Effective mass along ∇y from the ground state's density, in a base-centred monoclinic lattice with space group C2/c

In the infinite continuum, H = −∇² + (∇²√ρ)/√ρ has ground state √ρ, where

ρ = 1 + 0.4 C₁ + 0.8 C₂
C₁ = cos x cos y
C₂ = sin(x − z) sin y

The coordinates are the phases of the reciprocal basis vectors, in which ∇² = ∂x² + 0.5∂x∂z + 1.25∂y² + 1.5∂z². For small k along ∇y the lowest band is φ|k|². Bound φ = m/m*, which is also a mean-field condensate's superfluid fraction at this density.

Bounds are rounded outwards (lower ones down, upper ones up). Percentages come from the printed numbers.

For periodic u, the state √ρ exp(iκ(y + u)) has energy κ²J, where J = ⟨ρ|∇(y + u)|²⟩ is a mean over the cell. The best u is exact to order κ², so φ = min J/1.25. Subdividing the cell proves 0.1 ≤ ρ ≤ 1.9, so φ ≥ 0.1. By Cauchy–Schwarz, any conserved current also gives a lower bound. A uniform one gives φ ≥ 1/⟨1/ρ⟩ ≥ 0.72, and straight streamlines (Leggett) the mean of each line's harmonic mean, φ ≥ 0.75. At fixed y, ρ averages to 1, so no u(y) improves on φ ≤ 1.

Any u has a residual r = ∇·ρ∇(y + u), and correcting it would lower J by exactly ⟨r (−∇·ρ∇)⁻¹ r⟩. Replacing ρ there by its extremes puts the minimum between J − R/0.1 and J − R/1.9, where R = ⟨r (−∇²)⁻¹ r⟩. These nine waves are needed, with −∇²f = tf:

wave | t | mean square
f₁ = cos x sin y | 2.25 | 1/4
f₂ = sin(x − z) cos y | 3.25 | 1/4
f₃ = sin z | 1.5 | 1/2
f₄ = sin(2x − z) | 4.5 | 1/2
f₅ = sin 2y | 5 | 1/2
f₆ = cos 2y sin z | 6.5 | 1/4
f₇ = cos 2x sin 2y | 9 | 1/4
f₈ = sin(2x − z) cos 2y | 9.5 | 1/4
f₉ = cos(2x − 2z) sin 2y | 13 | 1/4

∇y·∇C₁ = −1.25 f₁ and ∇y·∇C₂ = 1.25 f₂. So u = 0 has r = −0.5 f₁ + f₂ and R = 0.5²×(1/4)/2.25 + 1²×(1/4)/3.25 ≈ 0.1047, giving 0.162 ≤ φ ≤ 0.956, which gains nothing from below. Next vary u in f₁ and f₂.

−∇·(C₁∇f₁) = (5/8) f₅ + (9/8) f₇
−∇·(C₂∇f₁) = −(1/16) f₃ + (7/16) f₄ + (11/16) f₆ − (17/16) f₈
−∇·(C₁∇f₂) = −(5/16) f₃ + (11/16) f₄ − (15/16) f₆ + (21/16) f₈
−∇·(C₂∇f₂) = (5/8) f₅ − (13/8) f₉

With coefficients c₁ and c₂, J = 1.25 + 0.25 c₁ − 0.5 c₂ + 0.5625 c₁² + 0.8125 c₂². Near its minimum, u = −0.22 f₁ + 0.31 f₂ has J ≈ 1.1453 and
r = −0.005 f₁ − 0.0075 f₂ + 0.02775 f₃ − 0.00825 f₄ − 0.1 f₅ + 0.23725 f₆ + 0.099 f₇ − 0.34975 f₈ + 0.403 f₉.
Then R ≈ 0.01005 (its largest parts being 32% from f₈, 31% from f₉ and 22% from f₆), so 0.835 ≤ φ ≤ 0.913. The best u has the symmetry of ∇y·∇ρ, and all such waves up to a cutoff give:

symmetrized waves in u | J/1.25 ≤ | φ ≥ | φ ≤ | width/(1 − φ) | time
3 with t ≤ 3.25 | 0.917 | 0.837 | 0.912 | 79% | 1 ms
8 with t ≤ 6.5 | 0.914 | 0.855 | 0.911 | 59% | 1 ms
18 with t ≤ 13 | 0.9070 | 0.8967 | 0.9064 | 10% | 1 ms
40 with t ≤ 20.5 | 0.9064 | 0.9000 | 0.9060 | 6.3% | 1 ms
90 with t ≤ 37.25 | 0.90548 | 0.90447 | 0.90542 | 1.0% | 3 ms
200 with t ≤ 63.25 | 0.90532 | 0.90517 | 0.90532 | 0.16% | 6 ms
443 with t ≤ 109 | 0.905295 | 0.905279 | 0.905294 | 0.016% | 14 ms
592 with t ≤ 130.5 | 0.9052923 | 0.9052874 | 0.9052920 | 0.0049% | 28 ms

So 1.1046159 ≤ m*/m ≤ 1.1046216. Second order in ρ − 1 gives 1 − 0.1047/1.25, which is provably too high, by about 12% of 1 − φ. Along ∇x, φ lies in [0.9482, 0.9483], so that direction is lighter. Along ∇z, φ lies in [0.9404, 0.9405], so that direction is lighter.

Changing the modulation gives:

ρ | second order | certified φ
1 + 0.2 C₁ + 0.4 C₂ | 0.9791 | [0.9785, 0.9786]
1 + 0.8 C₂ | 0.9385 | [0.9327, 0.9328]
1 + 0.4 C₁ | 0.9778 | [0.9772, 0.9773]